Bazley's bounds for two particles in a two-dimensional trap, with Rydberg-dressed repulsion

Two particles in ℝ² have H = ½(p₁² + p₂² + r₁² + r₂²) + V in oscillator units, with V = 80/(64 + r⁶) at distance r. E is the lowest level with relative angular momentum 2 (as for bosons) and an unexcited centre of mass.

Bounds are rounded outwards (lower ones down, upper ones up). Gaps come from the printed numbers.

Write the state as f(r) times the free r² exp(−r²/4). On f, H = 4 + K + V, and means ⟨…⟩ have the weight r⁵ exp(−r²/2). Here Krᵏ = k rᵏ − k(k + 4) rᵏ⁻², so Kr² = −12 + 2r². ⟨Krᵏ⟩ = 0 gives ⟨r²⟩ = 6, ⟨r⁴⟩ = 48, ⟨r⁶⟩ = 480, ⟨r⁸⟩ = 5760 and ⟨r¹⁰⟩ = 80640.

K has eigenfunctions f₀ = 1 and f₁ = 1 − (1/6)r², at 0 and 2, and ⟨f₁²⟩ = ⟨1 − (1/3)r² + (1/36)r⁴⟩ = 1 − 2 + 4/3 = 1/3. If P projects on the first n, Schwarz's inequality gives Bazley's V ≥ P(PV⁻¹P)⁻¹P. K plus this smaller operator is an n × n matrix with all other levels untouched, so its levels are lower bounds. V⁻¹ = (64 + r⁶)/80 needs
⟨f₀|64 + r⁶|f₀⟩ = ⟨64 + r⁶⟩ = 64 + 480 = 544
⟨f₀|64 + r⁶|f₁⟩ = ⟨64 − (32/3)r² + r⁶ − (1/6)r⁸⟩ = 64 − 64 + 480 − 960 = −480
⟨f₁|64 + r⁶|f₁⟩ = ⟨64 − (64/3)r² + (16/9)r⁴ + r⁶ − (1/3)r⁸ + (1/36)r¹⁰⟩ = 2464/3.
Normalized, V⁻¹ ≈ [[6.800, −10.39], [−10.39, 30.80]], which is inverted before rounding.
n = 1 gives the level 80/544 ≈ 0.147 < 2, so E − 4 ≥ 0.147.
For n = 2, inverting and adding K gives [[0.3036, 0.1024], [0.1024, 2.0670]], with lowest eigenvalue 1.1853 − √(0.8817² + 0.1024²) ≈ 0.298 < 4, so E − 4 ≥ 0.297.

Rayleigh–Ritz in the same functions gives upper bounds. Here are the bounds on E − 4, with gaps relative to V's shift of this level, about 0.416.
n | lower | upper | gap
1 | 0.147 | 0.472 | 78%
2 | 0.297 | 0.420 | 30%
4 | 0.4062 | 0.4158 | 2.3%
8 | 0.4132 | 0.4156 | 0.58%
16 | 0.415513 | 0.415580 | 0.016%
32 | 0.4155781 | 0.4155793 | 0.00029%
Inner projections and Rayleigh–Ritz on 24 powers of r, odd ones included (0.29 s), give 0.41557910 ≤ E − 4 ≤ 0.41557926. Altogether 4.41557910 ≤ E ≤ 4.41557926.